Free energy of the Ising model with couplings of both signs on the triangular lattice with two types of bond

The infinite triangular lattice has sites A and B in each cell (x,y). With a bare letter meaning cell 0, the bonds of type 1 are the translates of A–A(0,1), A–B, A–B(0,−1) and B–B(0,1); those of type 2 are the translates of A–B(−1,0) and A–B(−1,−1). Each site has a spin + or −, and δᵢⱼ is 1 for equal spins and 0 otherwise. The Boltzmann weight has a factor (8/7)^δᵢⱼ for each bond of type 1 and (1/2)^δᵢⱼ for each bond of type 2. Up to a shift of the energy's zero, that is H = −ΣJσᵢσⱼ with βJ₁ = 0.067 and βJ₂ = −0.347. Z sums these weights on a box of N sites with free boundaries. Bound p = lim (ln Z)/N, which is −βf per site.

Bounds are rounded outwards (lower ones down, upper ones up). Gaps and percentages come from the printed numbers.

The best product state found is uniform. By Gibbs–Bogoliubov, p is at least any state's entropy plus its mean log weight, here ln 2 + ln(8/7) + (1/2) ln(1/2), so p ≥ 0.4801.

Order the sites by y, then x, then letter, and write the weight as a product of one factor W per site, which depends on that site and on a few earlier ones, its shield. Summing over the last site turns its W into a number R(shield), and so on backwards, so each site multiplies Z by between min R and max R. Moving a positive factor from some sites in one W to their translates in another leaves p unchanged, and can make R more even. Each site is numbered 0, and its shield 1, 2, … is the first k of its list, but always includes those before the semicolon, with which it interacts.
A: B(−1,0), B(0,−1), A(0,−1), B(−1,−1); B(1,−1), A(1,−1), B(−2,0), A(−1,0), B(2,−1), A(2,−1), B(−3,0)
B: A, B(0,−1); B(1,−1), B(−1,0), A(1,−1), B(2,−1), A(2,−1), B(−2,0), A(−1,0), B(3,−1), A(3,−1)
Shield states are listed up to reversing all spins.

With nothing moved, only the sites that interact with site 0 matter.
A: W = (8/7)^(δ₀₂ + δ₀₃) · (1/2)^(δ₀₁ + δ₀₄), so R(++++) = 16/49 + 1 = 65/49, R(+++−) = R(+−−−) = 32/49 + 1/2 = 113/98, R(++−+) = R(+−++) = 2/7 + 8/7 = 10/7, R(++−−) = R(+−+−) = 2×4/7 = 8/7, R(+−−+) = 1/4 + 64/49 = 305/196.
B: W = (8/7)^(δ₀₁ + δ₀₂), so R(++) = 64/49 + 1 = 113/49, R(+−) = 2×8/7 = 16/7.
Hence 8/7 × 16/7 ≤ e^(2p) ≤ 305/196 × 113/49, and 0.480 ≤ p ≤ 0.639.

At k = 2, move factors from 3,4 of A to 0,1 of A; 1,4 of A to 0,2 of B and 1,2 of B to 0,2 of A.
A: W = (8/7)^(δ₀₂ + δ₀₃) · (1/2)^(δ₀₁ + δ₀₄) · (12/13)^(δ₀₁ − δ₃₄) · (11/14)^δ₁₄ · (35/34)^δ₀₂, so R(++++) = 1.115, R(+++−) = 1.121, R(++−+) = 0.213 + 0.898 = 1.111, R(++−−) = 1.207, R(+−++) = 1.226, R(+−+−) = 1.116, R(+−−+) = 0.1813 + 1.0564 ≈ 1.238, R(+−−−) = 1.228.
B: W = (8/7)^(δ₀₁ + δ₀₂) · (14/11)^δ₀₂ · (34/35)^δ₁₂, so R(++) = 4352/2695 + 34/35 = 1394/539, R(+−) = 8/7 + 16/11 = 200/77.
Hence, rounding outwards, 1.111 × 1394/539 ≤ e^(2p) ≤ 1.238 × 200/77, and 0.527 ≤ p ≤ 0.585.

At k = 4, move factors from 3,4 of A to 0,1 of A; 1,2 of A to 0,3 of B; 1,4 of A to 0,2 of B; 2,4 of A to 0,4 of B and 1,2 of B to 0,2 of A.
A: W = (8/7)^(δ₀₂ + δ₀₃) · (1/2)^(δ₀₁ + δ₀₄) · (25/26)^(δ₀₁ − δ₃₄) · (25/24)^δ₁₂ · (19/24)^δ₁₄ · (21/20)^δ₂₄ · (50/49)^δ₀₂, so R(++++) = 1.189, R(+++−) = 1.188, R(++−+) = 1.232, R(++−−) = 1.226, R(+−++) = 0.226 + 0.960 = 1.186, R(+−+−) = 1.189, R(+−−+) = 1.245, R(+−−−) = 0.525 + 0.728 = 1.253.
B: W = (8/7)^(δ₀₁ + δ₀₂) · (24/25)^δ₀₃ · (24/19)^δ₀₂ · (20/21)^δ₀₄ · (49/50)^δ₁₂, so R(++++) = 1.478 + 0.980 = 2.458, R(+++−) = 2.486, R(++−+) = 2.481, R(++−−) = 1.617 + 0.896 = 2.513, R(+−++) = 2.489, R(+−+−) = 2.472, R(+−−+) = 2.474, R(+−−−) = 2.463.
Hence, rounding outwards, 1.186 × 2.458 ≤ e^(2p) ≤ 1.253 × 2.513, and 0.534 ≤ p ≤ 0.574.

At k = 5, move factors from 3,4 of A to 0,1 of A; 1,2 of A to 0,3 of B; 1,3 of A to 0,5 of B; 1,4 of A to 0,2 of B; 2,4 of A to 0,4 of B and 1,2 of B to 0,2 of A.
A: W = (8/7)^(δ₀₂ + δ₀₃) · (1/2)^(δ₀₁ + δ₀₄) · (26/27)^(δ₀₁ − δ₃₄) · (23/22)^δ₁₂ · (25/24)^δ₁₃ · (15/19)^δ₁₄ · (24/23)^δ₂₄ · (60/59)^δ₀₂, so R(+++++) = R(++++−) = 1.230, R(+++−+) = R(+++−−) = 1.241, R(++−++) = R(++−+−) = 0.241 + 0.984 = 1.225, R(++−−+) = R(++−−−) = 1.228, R(+−+++) = R(+−++−) = 1.228, R(+−+−+) = R(+−+−−) = 1.230, R(+−−++) = R(+−−+−) = 1.239, R(+−−−+) = R(+−−−−) = 0.5217 + 0.7197 ≈ 1.241.
B: W = (8/7)^(δ₀₁ + δ₀₂) · (22/23)^δ₀₃ · (24/25)^δ₀₅ · (19/15)^δ₀₂ · (23/24)^δ₀₄ · (59/60)^δ₁₂, so R(+++++) = 1.432 + 0.983 = 2.415, R(++++−) = 2.435, R(+++−+) = 2.436, R(+++−−) = 2.461, R(++−++) = 2.437, R(++−+−) = 2.462, R(++−−+) = 2.463, R(++−−−) = 1.627 + 0.865 = 2.492, R(+−+++) = 2.453, R(+−++−) = 2.437, R(+−+−+) = 2.437, R(+−+−−) = 2.425, R(+−−++) = 2.436, R(+−−+−) = 2.425, R(+−−−+) = 2.424, R(+−−−−) = 2.417.
Hence, rounding outwards, 1.225 × 2.414 ≤ e^(2p) ≤ 1.242 × 2.493, and 0.542 ≤ p ≤ 0.566.

Next, arbitrary moved factors are optimized for each side separately, the lower one by a local search. The upper bound is then the Markov entropy decomposition, which replaces the entropy per site by that of a site given its shield. Gaps are relative to Δ = p − 0.4801, the gain over uniformly random states, which is 0.0722 at the midpoint of the best bounds.
k | shield states | p ≥ | p ≤ | gap/Δ | time
2 | 10 | 0.531 | 0.573 | 58% | 0.06 s
3 | 12 | 0.536 | 0.571 | 48% | 0.06 s
4 | 16 | 0.545 | 0.561 | 22% | 0.06 s
5 | 32 | 0.5510 | 0.5538 | 3.9% | 0.07 s
7 | 128 | 0.5518 | 0.5529 | 1.5% | 0.09 s
9 | 512 | 0.55225 | 0.55244 | 0.26% | 0.2 s
11 | 2,048 | 0.552314 | 0.552384 | 0.097% | 3 s

Adding B(1,−1) for A and A(1,−1) for B at k = 5 divides the gap by 5.7, while adding B(1,−1) for B at k = 3 removes 17% of it. The Bethe approximation, 0.5435, lies 12% of Δ below the best lower bound. At k = 9, the upper bound is 0.639 with nothing moved, no better with one-site factors, 0.55273 with pairs, no better with triples and 0.55244 with four-site factors, as with all factors.

The local distribution that attains the k = 11 upper bound has, uncertified, ⟨δᵢⱼ⟩ = 0.575 on type 1 and ⟨δᵢⱼ⟩ = 0.310 on type 2, against 0.500 and 0.500 in the product state. With the weight (1/2)^(δᵢⱼ) changed to w^(δᵢⱼ), w = 25/51 gives p ≤ 0.546287 and w = 51/100 gives p ≤ 0.558576. As p is convex in ln w, with slope ⟨δᵢⱼ⟩ on type 2, chords to p ≥ 0.552314 prove 0.304 ≤ ⟨δᵢⱼ⟩ ≤ 0.317, averaged over bonds of type 2.